A stack of two layers of electrons and holes

Fermions with the Coulomb interaction fill parallel planes, each with density 1/(πr_s²) and a neutralizing background in that plane, with no tunnelling. In Hartree units, we bound the ground-state energy per particle, ε, for d = 15, 50 and 80.

Layer | Height z | Charge | r_s | Flavours | Principal masses
1 | 0 | −1 | 40 | 2 | 0.5, 1
2 | d | 1 | 50 | 4 | 1, 2

Bounds on ε are rounded outwards (lower ones down, upper ones up). Gaps and the trial's gain come from the printed numbers.

A layer with ν flavours has kinetic energy at least t = 1/(ν m r_s²), and its Fermi sea has the exchange energy −8/(3π√ν r_s), with m the masses' geometric mean and exchange reduced by the ellipse. From above, each layer is independently a sea, a polarized sea or a crystal (a polarized determinant of Gaussians on a triangular lattice). Let x be its share of the particles.

Layer | Share x | t | Exchange | Best state | Kinetic | Potential
1 | 25/41 | 0.000442 | −0.0149 | crystal | 0.00222 | −0.02532
2 | 16/41 | 0.0000707 | −0.00842 | crystal | 0.00114 | −0.02101
So Σxt = 0.00030 and ε ≤ −0.0218.

From below (Onsager, Lieb–Narnhofer), smear each charge of layer i, and its background, over a ball of radius Rᵢ, and let zᵢⱼ be the layers' distances. By Newton's theorem that can only lower repulsion, and leaves attraction alone if Rᵢ + Rⱼ ≤ zᵢⱼ. The smeared energy is positive, once the self-energies 3x/(5R) are added. A sheet's potential is −2πn|z|, so unsmearing the backgrounds costs xᵢ⟨|zᵢⱼ + h − h′| − zᵢⱼ⟩/r_s,j² for each ordered pair of layers, h and h′ being heights in their balls. Within a layer that's 18xR/(35r_s²). For hollow shells 3/5 and 18/35 become 1/2 and 2/3.

d = 15 | 1 | 2
R | 8.3 | 6.7
R/r_s | 0.21 | 0.13
self-energy | 0.04408 | 0.03495
own background | 0.00163 | 0.00054
Opposite charges about touch for 1–2 (8.3 + 6.7 ≤ 15). No two layers' balls overlap. So ε ≥ 0.00030 − 0.07903 − 0.00217, which certifies −0.0809.

d = 50 | 1 | 2
R | 26 | 24
R/r_s | 0.65 | 0.48
self-energy | 0.01407 | 0.00976
own background | 0.00510 | 0.00193
Opposite charges about touch for 1–2 (26 + 24 ≤ 50). No two layers' balls overlap. So ε ≥ 0.00030 − 0.02383 − 0.00703, which certifies −0.0306.

d = 80 | 1 | 2
R | 38 | 42
R/r_s | 0.95 | 0.84
self-energy | 0.00963 | 0.00557
own background | 0.00745 | 0.00337
Opposite charges about touch for 1–2 (38 + 42 ≤ 80). No two layers' balls overlap. So ε ≥ 0.00030 − 0.01520 − 0.01082, which certifies −0.0258.

ε ≥ | d = 15 | d = 50 | d = 80
equal shells | −0.0691 (R = 7.5) | −0.0287 (R = 25) | −0.0265 (R = 37)
unequal shells | −0.0684 | −0.0287 | −0.0264
unequal balls | −0.0809 | −0.0306 | −0.0258
best gap/0.0221, the trial's gain over Σxt | 211% | 31% | 18%